Ground-state bootstrap of a loop of three Josephson junctions

Superconducting islands 1 and 2 and the ground, 0, are joined by the junctions 1–0, 1–2 (area 0.5, flux phase π) and 2–0. A junction of the default area, 1, has capacitance C and Josephson energy 0.5, in units of e²/2C. A further capacitance 0.5C joins each of 1–0 and 2–0. H = 4nᵀc⁻¹n + V, where c is the capacitance matrix in units of C, nⱼ = −i ∂/∂φⱼ counts Cooper pairs, with no cut-off, and
  V = −0.5 cos φ₁ − 0.5 cos φ₂ + 0.25 cos(φ₁ − φ₂).
Bound the ground energy E₀ on both sides.

Bounds, including derived ones, are rounded outwards (lower ones down, upper ones up). Gaps and growth factors come from the printed numbers, and keep two significant digits.

Here c = [2, −0.5; −0.5, 2], so the charging energy is (32n₁² + 16n₁n₂ + 32n₂²)/15. The ground state is invariant under (φ₁, φ₂) → (−φ₁, −φ₂) and (φ₁, φ₂) → (φ₂, φ₁). For an angle θ, write i[H, θ] = 2κm with [θ, m] = i, and V′ = i[m, V]. The stationarity of m sin tθ is the recursion 2κt⟨m cos tθ m⟩ = ⟨V′ sin tθ⟩ − ½κt³⟨cos tθ⟩. For instance, at t = 1:
  θ = φ₁: κ = 32/15, m = n₁ + 0.25n₂, V′ = 0.5 sin φ₁ + 0.125 sin φ₂ − 0.1875 sin(φ₁ − φ₂)
    ⟨m cos θ m⟩ = (120 − 512⟨cos φ₁⟩ − 45⟨cos φ₂⟩ − 120⟨cos 2φ₁⟩ − 30⟨cos(φ₁ + φ₂)⟩ + 30⟨cos(φ₁ − φ₂)⟩ + 45⟨cos(2φ₁ − φ₂)⟩)/2048
  θ = φ₁ − φ₂: κ = 3.2, m = 0.5n₁ − 0.5n₂, V′ = 0.25 sin φ₁ − 0.25 sin φ₂ − 0.25 sin(φ₁ − φ₂)
    ⟨m cos θ m⟩ = (−5 + 5⟨cos φ₁⟩ + 5⟨cos φ₂⟩ − 64⟨cos(φ₁ − φ₂)⟩ − 5⟨cos(2φ₁ − φ₂)⟩ − 5⟨cos(φ₁ − 2φ₂)⟩ + 5⟨cos(2φ₁ − 2φ₂)⟩)/256

For a real periodic F, H is the local energy ε = (H exp F)/exp F plus a positive form in the operators ∂ⱼ − ∂ⱼF. Take
  F = 0.19 cos φ₁ + 0.19 cos φ₂ − 0.06 cos(φ₁ − φ₂)
  ∂₁F = −0.19 sin φ₁ + 0.06 sin(φ₁ − φ₂)
  ∂₂F = −0.19 sin φ₂ − 0.06 sin(φ₁ − φ₂)
  ε = (−3104 − 2866 cos φ₁ − 2866 cos φ₂ + 1444 cos 2φ₁ + 722 cos(φ₁ + φ₂) + 1453 cos(φ₁ − φ₂) + 1444 cos 2φ₂ − 684 cos(2φ₁ − φ₂) − 684 cos(φ₁ − 2φ₂) + 216 cos(2φ₁ − 2φ₂))/37500
A sum of squares proves ε ≥ −0.182, so E₀ ≥ −0.182.

At level L, an operator O combines products of up to L of V's exponentials, and of up to L − 1 with one nⱼ. Every state has ⟨O†O⟩ ≥ 0, and the ground state is stationary and has ⟨O†[H, O]⟩ ≥ 0 too. The least and greatest ⟨H⟩ that they allow bound E₀, by exactly checked semidefinite duals. The gap is from the lower bound to the best trial energy, relative to the energy gained from V, −E₀ ≈ 0.110.

L | operators | lower, from ⟨O†O⟩ alone | lower | upper | gap | seconds
1 | 9 | −0.1832 | −0.1240 | none | 0.13 | 0.1
2 | 33 | −0.11098 | −0.1101875 | 0.7632 | 5.8×10⁻⁵ | 0.3
3 | 75 | −0.1101864 | −0.110181166 | 0.7033 | 9.1×10⁻⁹ | 1

Trial states give E₀ ≤ −0.1031 (a product state) and E₀ ≤ −0.110181165 (all |nⱼ| ≤ 15). The bootstrap's upper bound can't pass about 0.57, the ground energy with n shifted by (0.5, 0.5), whose commutators are the same. With constraints left out at level 2:

restriction | lower | distance from the best trial energy grows by
only multiples of one term's angle | −0.110211 | ×4.7
⟨O†[H, O]⟩ ≥ 0 only at level 1, stationarity kept | −0.11092 | ×120
no product of two exponentials | −0.1116 | ×220
no new operator uses φ₁ or φ₂ | −0.1187 | ×1300
no new operator uses φ₁ − φ₂ | −0.11067 | ×77

The constraints bound other means too. The last two columns are uncertified.

mean of | certified at level 2, with ⟨H⟩ ≤ the trial energy | an optimum of ⟨O†O⟩ ≥ 0 at level 1 | product state
cos φ₁ | [0.19804, 0.19858] | 0.31 | 0.20
cos(φ₁ − φ₂) | [−0.02315, −0.02227] | −0.0015 | 0.041
n₁² | [0.02214, 0.02225] | 0.029 | 0.021
n₁n₂ | [−0.000860, −0.000801] | 0 within 10⁻⁴ | 0 within 10⁻⁴

O = −sin φ₁ + sin φ₂ − 0.2 sin(φ₁ − φ₂) has zero mean, ⟨O[H, O]⟩ ≤ 2.345 and ⟨O²⟩ ≥ 1.147, so E₁ − E₀ ≤ 2.045 (diagonalization gives 2.013). With a flux phase of 0 on junction 1–2 instead, level 2 and a trial state put E₀ in [−0.13922, −0.13920], lower by at least 0.0290. With a flux phase of π/2 on junction 1–2 instead, level 2 and a trial state put E₀ in [−0.12485, −0.12483], lower by at least 0.0146. Second-order perturbation theory gives −0.1270, which is provably too low.